CH₃ torsion in 4-methyl-1H-imidazole: the A–E splitting

The CH₃ group of 4-methyl-1H-imidazole (SMILES Cc1c[nH]cn1) turns about its C–C bond. In cm⁻¹, on 2π-periodic functions,

H = −5.59 d²/dφ² + V, V = 265(1 − cos 3φ)/2 − 5(1 − cos 6φ)/2.

V was fitted to MP2/def2-TZVP energies along a relaxed scan, and F = 5.59 comes from the reduced moment of inertia; the rounded numbers define H.

H mixes the waves exp(imφ) only within a class of m modulo 3. Let E_A and E_E be the lowest levels for m ≡ 0 and m ≡ 1, and bound δ = E_E − E_A. All claims are about this model, not about experiment.

Bounds, including derived ones, are rounded outwards (lower ones down, upper ones up). Widths, ratios and the difference of two Ritz values come from the printed numbers.

With c = cos 3φ, V = 127.5 − 132.5c + 5c² ≥ 0. The positive function exp(bc) has local energy Hψ/ψ = V + 50.31(bc − b²(1 − c²)). At b = 1 that is 77.19 − 82.19c + 55.31c², least at c = 0.743, so by Barta's inequality both levels are at least 46.65.

In plane waves the diagonal is 5.59m² + 130, and m is coupled to m ± 3 by −66.25 and to m ± 6 by 1.25. For E_E keep the 3 waves m = −2, 1, 4, whose diagonal entries are 152.36, 135.59, 219.44. The lowest eigenvector of this block is about (0.553, 0.770, 0.317), and gives E_E ≤ 60.8.

Since V ≥ 0 and E_E ≤ 60.8, on the omitted waves H − E_E is at least the diagonal matrix 5.59m² − 60.8, which is 78.95 at m = −5, 213.11 at m = 7, 296.96 at m = −8 and 498.2 at m = 10, and larger beyond. Eliminating them (a Schur complement) therefore takes at most Σₘ H_am H_mb/(5.59m² − 60.8) from the block, as a matrix in a and b. The corners lose 66.25²/78.95 + 1.25²/296.96 = 55.598 at m = −2 and 66.25²/213.11 + 1.25²/498.2 = 20.598 at m = 4; the off-diagonal entries beside them lose −1.05 and −0.389, and the diagonal loses 0.0271 at m = 1. With 37.7 subtracted from its diagonal, the lowered block has the positive pivots 59.06, 25.88, 0.48. So E_E ≥ 37.7.

Keeping more waves of least |m| in each class gives:

waves | E_A | E_E | δ | width/final δ | time
1 | ≤ 130.0 | ≤ 135.6 | no bound | – | 2 ms
3 | [46.9, 58.7] | [37.7, 60.8] | [−21, 14] | 430 | 9 ms
5 | [52.71, 52.92] | [52.70, 53.16] | [−0.22, 0.45] | 8.3 | 20 ms
7 | [52.7636, 52.7649] | [52.8440, 52.8481] | [0.0791, 0.0845] | 0.067 | 30 ms
9 | [52.7637863, 52.7637885] | [52.844750, 52.844761] | [0.080961, 0.080975] | 0.00017 | 50 ms
11 | [52.76378652, 52.76378653] | [52.84475116, 52.84475118] | [0.08096463, 0.08096466] | 3.7×10⁻⁷ | 70 ms

With 1 wave the omitted floor, 50.31 at |m| = 3, is not above the rounded upper bound 130, so E_A has no Schur bound. Barta's bound misses E_A by 6.1, or 75 times δ, and the Schur bound overtakes it with 3 waves. The two levels' brackets separate with 7 waves. The difference of two Ritz values is no bound: with 5 waves it is 0.24. For 4-methyl-1H-imidazole the splitting is 2.4272 to 2.4273 GHz, 0.0145 of the free rotor's value 5.59 cm⁻¹.

Changing one thing at a time:

change | waves | E_A | δ | lower end/0.08096463
CD₃ (F = 2.96) | 13 | [39.016, 39.017] | [0.002387, 0.002388] | 0.0295
CT₃ (F = 2.08) | 15 | [32.908, 32.909] | [0.0001997, 0.0001998] | 0.00247
cos 6φ term dropped | 11 | [54.327, 54.328] | [0.0773827, 0.0773829] | 0.956
coefficient 265 lowered to 230 | 9 | [48.687, 48.688] | [0.1349, 0.1350] | 1.67
coefficient 265 raised to 300 | 11 | [56.557, 56.558] | [0.04977, 0.04978] | 0.615

Without the term in cos 6φ H is Mathieu's operator with q = 265/50.31 ≈ 5.26734. The deep-well formula 301.86·√(2/π)·q^(3/4)·exp(−4√q) gives 0.08630, which is 1.12 times the certified 0.0773827.

Gaps and ratios use the printed bounds unless stated. Intermediate decimals and uncertified values are each rounded from full precision. The final splitting is the row with 11 waves.